Weighted clusters for the spin-1/2 XY model in a field on the bond-decorated fluorite net, J = (1, 1), Δ = 0, h = 1

Spins 1/2 sit on the infinite fluorite net with an extra site on every bond. Its 3D cell has eleven sites (A, B1, B2, C1 to C8), and C7(0,0,−1) is C7 shifted by (0,0,−1) cells. Each cell's 16 bonds form two symmetry classes:
class 1, J₁ = 1: A–C1, A–C2, A–C3, A–C4, A–C5, A–C6, A–C7(0,0,−1), A–C8 (making eight-arm stars)
class 2, J₂ = 1: B1–C2, B1–C4(0,−1,0), B1–C7, B1–C8(−1,0,0), B2–C1(0,0,−1), B2–C3, B2–C5(1,0,0), B2–C6(0,1,0) (making four-arm stars)
H = Σ J (SˣᵢSˣⱼ + SʸᵢSʸⱼ + Δ SᶻᵢSᶻⱼ) − h Σ Sᶻᵢ counts each bond once, with Δ = 0, h = 1 and ħ = 1. Bound the ground-state energy per site, e.

Bounds are rounded outwards (lower ones down, upper ones up), and the levels in the term-by-term sum down; a tiny safety margin can shift even round values. Unless stated otherwise, gaps and percentages come from the printed numbers.

Let t₁, t₂ be the means of ⟨SˣSˣ + SʸSʸ⟩ over each class, z₁, z₂ those of ⟨SᶻSᶻ⟩ over each class and m(A), m(B), m(C) those of ⟨Sᶻ⟩ over each letter's sites. Then e = (8/11)t₁ + (8/11)t₂ − (1/11)m(A) − (2/11)m(B) − (8/11)m(C). Let each bond take the field 0.125 |J| from an A site, 0.25 |J| from a B site and 0.5 |J| from a C site. One bond splits by its total Sᶻ, with levels ±√(0.5² + 0.1875²), −0.3125, 0.3125 in class 1; ±√0.265625, −0.375, 0.375 in class 2. Term by term, e ≥ −(8/11) × 0.5341 − (8/11) × 0.5154 > −0.7633.

Any state bounds e from above. These repeat a unit along the given cell vectors, perhaps with commuting or disjoint gates on top, so that interval arithmetic can evaluate them on the infinite lattice.
optimized unit | repeated by | e ≤
eleven unentangled spins | (1,0,0) (0,1,0) (0,0,1) | −0.5520
eleven spins with 16 commuting gates exp(−iθSᶻSᶻ), one a bond, in local axes | (1,0,0) (0,1,0) (0,0,1) | −0.5664
one 11-site cluster | (1,0,0) (0,1,0) (0,0,1) | −0.5623
one 12-site and one 10-site cluster joined by four 4-site gates | (1,0,0) (0,1,2) (0,1,0) | −0.5676

For Anderson's cluster bound, spread one cell's total couplings, 8 for t₁, 8 for t₂, 0 for z₁, 0 for z₂, −1 for m(A), −2 for m(B) and −8 for m(C), over the matching terms in a cluster, to make an operator W. Averaged over its symmetry copies, ⟨W⟩ = 11e in the ground state, so e ≥ λ/11 for its lowest eigenvalue λ. The weights can be tuned, and other terms added with weights that cancel over equivalent places, since neither changes that average. These are six of 36 clusters tried with tuned weights, each the best trade-off of bound and simplicity in its size range, except IV, picked as a weaker contrast:
I, B1 with one of its four neighbours and three further sites: B1, C2, A, C3, B2
II, A with five of its eight neighbours and one further site: A, C1, C7(0,0,−1), C2, C4, C8, B1(0,0,−1)
III, C1 with its two neighbours and six further sites: C1, A, B2(0,0,1), C3, C5, C6, B2, B2(−1,0,0), B2(0,−1,0)
IV, B1 with its four neighbours and four further sites: B1, C2, C7, C4(0,−1,0), C8(−1,0,0), A, A(−1,0,0), A(0,−1,0), A(0,0,1)
V, C1 with its two neighbours and nine further sites: C1, A, B2(0,0,1), C2, C4, C8, C3, C5, C6, C3(0,0,1), C5(1,0,1), C6(0,1,1)
VI, C1 with its two neighbours and eleven further sites: C1, A, B2(0,0,1), C7(0,0,−1), B1(0,0,−1), C2, C4, C8, C3, C5, C6, C3(0,0,1), C5(1,0,1), C6(0,1,1)

The table has certified lower bounds on e, with the number of free weights in brackets. The gap is from a row's best bound to the best trial state's energy, relative to that energy's magnitude, 0.5676.
cluster | sites | bonds by class | equal weights | tuned weights | added pair terms | added three-site terms | gap | seconds
I | 5 | 2+2 | −0.6160 | none free | none free | none free | 8.5% | <0.1
II | 7 | 5+1 | −0.7357 | −0.6077 (6) | −0.6053 (8) | −0.6029 (17) | 6.2% | 0.7
III | 9 | 4+4 | −0.5963 | none free | none free | none free | 5.1% | 0.3
IV | 9 | 4+4 | −0.6145 | none free | none free | none free | 8.3% | 0.4
V | 12 | 7+4 | −0.6181 | −0.5893 (9) | −0.5874 (17) | −0.5867 (60) | 3.4% | 49
VI | 14 | 8+5 | −0.6214 | −0.5847 (15) | −0.5821 (37) | not run | 2.6% | 46
On VI, tuned weights close 68% of the gap from −0.6214 and added pair terms 4.8%. The 7 sites of II beat the 9 of IV by 0.0116.

Number the sites of V from 1 to 12. Each row's terms share its weight evenly.
for | terms | equal weight | mean in a ground state of that W | tuned weight
t₁ | 1–2 | 8/7 | −0.178 | 5.7
t₁ | 2–4, 2–5, 2–6 | 24/7 | −0.190 | 1.2
t₁ | 2–7, 2–8, 2–9 | 24/7 | −0.190 | 1.1
t₂ | 1–3 | 2 | −0.232 | 6.7
t₂ | 3–10, 3–11, 3–12 | 6 | −0.241 | 1.3
z₁ | 1–2 | 0 | −0.018 | −3.9
z₁ | 2–4, 2–5, 2–6 | 0 | −0.019 | 1.9
z₁ | 2–7, 2–8, 2–9 | 0 | −0.019 | 2
z₂ | 1–3 | 0 | −0.009 | −2.5
z₂ | 3–10, 3–11, 3–12 | 0 | −0.008 | 2.5
m(A) | 2 | −1 | 0.039 | −1
m(B) | 3 | −2 | 0.148 | −2
m(C) | 1 | −0.8 | 0.294 | −5.4
m(C) | 4, 5, 6 | −2.4 | 0.420 | −0.6
m(C) | 7, 8, 9 | −2.4 | 0.420 | −0.7
m(C) | 10, 11, 12 | −2.4 | 0.332 | −1.3
Equal weights let m(C) be 0.294 on site 1 but 0.420 on the equivalent site 7. Tuning gives these two terms the weights −5.4 and −0.23, and both means become 0.359 in a mixture of the tuned W's lowest states. For total Sᶻ = 2, 3, 4, 5, 6, W's lowest levels are −6.4587, −6.4760, −6.4844, −6.3447, −5.5000, and no other sector goes below the least of them. With these rounded weights, interval Cholesky factorization proves W ≥ −6.4844, so e ≥ −0.5895. The table's −0.5893 comes from a separate certificate, with the weights tuned to seven decimals.

That optimum still tells apart operators that the lattice makes equivalent. Added terms equalize the sets (a), (b) and (c) in turn, each the best of up to four tried, using four of the eight further free weights.
set | added terms | mean just before its turn | weight
(a) | SˣSˣ + SʸSʸ on 1–10, 1–11, 1–12 | 0.122 | −2.4
(a) | SˣSˣ + SʸSʸ on 10–11, 10–12, 11–12 | 0.137 | 2.4
(b) | SˣSˣ + SʸSʸ on 1–7, 1–8, 1–9 | 0.118 | −0.72
(b) | SˣSˣ + SʸSʸ on 4–5, 4–6, 5–6 | 0.127 | 0.4
(b) | SˣSˣ + SʸSʸ on 7–8, 7–9, 8–9 | 0.127 | 0.32
(c) | SˣSˣ + SʸSʸ on 1–4, 1–5, 1–6 | 0.116 | −0.63
(c) | SˣSˣ + SʸSʸ on 4–8, 4–9, 5–7, 5–8, 6–7, 6–9 | 0.121 | 0.63
The 16 earlier weights are now 5.07, 1.54, 1.39, 3.75, 4.25, −2.4, 1.1, 1.3, 1.81, −1.81, −1, −2, −6.96, −0.33, −0.39, −0.32. With this rounding, W ≥ −6.4643, so e ≥ −0.5877, a gain of 0.0018. With unrounded weights, the three steps bring 72.6%, 19.7% and 7.7% of the gain. The table's −0.5874 comes from a separate certificate, with all 17 free weights tuned to seven decimals.

The best lower bound is the table's entry for VI with added pair terms, whose certificate isn't printed. So −0.5821 ≤ e ≤ −0.5676, which is 0.0156 to 0.0301 below the unentangled state's −0.5520. Diagonalizing 11 sites with periods (1,0,0) (0,1,0) (0,0,1) gives an uncertified −0.5869, which the lower bound rules out for the infinite lattice.
uncertified mean | optimum of cluster VI | best trial state | difference × coefficient in e
t₁ | −0.1941 | −0.1784 | 0.0114
t₂ | −0.1860 | −0.1713 | 0.0107
z₁ | 0.0079 | 0.0239 | 0.0000
z₂ | 0.0457 | 0.0616 | 0.0000
m(A) | 0.0930 | 0.1149 | −0.0020
m(B) | 0.2098 | 0.2322 | −0.0041
m(C) | 0.3562 | 0.3584 | −0.0016
The last column adds up to 0.0144, which differs from cluster VI's gap of 0.0145 owing to rounding.

Retuning cluster V, without added terms, at other values of h gives these bounds, beside some of its uncertified means:
h | e ≥ | m(A) | m(B) | m(C)
0.25 | −0.4291 | 0.01 | 0.02 | 0.13
0.5 | −0.4663 | 0.02 | 0.06 | 0.24
0.75 | −0.5210 | 0.04 | 0.10 | 0.30
1.25 | −0.6707 | 0.12 | 0.33 | 0.41
1.5 | −0.7704 | 0.18 | 0.41 | 0.44
2 | −1.0001 | 0.50 | 0.50 | 0.50
Used as a trial state at another h, the original ground state has energy e + (−(1/11)m(A) − (2/11)m(B) − (8/11)m(C))(h − 1), which can't be below that row's bound. Since e ≤ −0.5676, h = 1.5 gives (1/11)m(A) + (2/11)m(B) + (8/11)m(C) ≤ (−0.7704 + 0.5676)/(−0.5) ≤ 0.406 and h = 0.5 gives (1/11)m(A) + (2/11)m(B) + (8/11)m(C) ≥ (−0.4663 + 0.5676)/0.5 ≥ 0.202.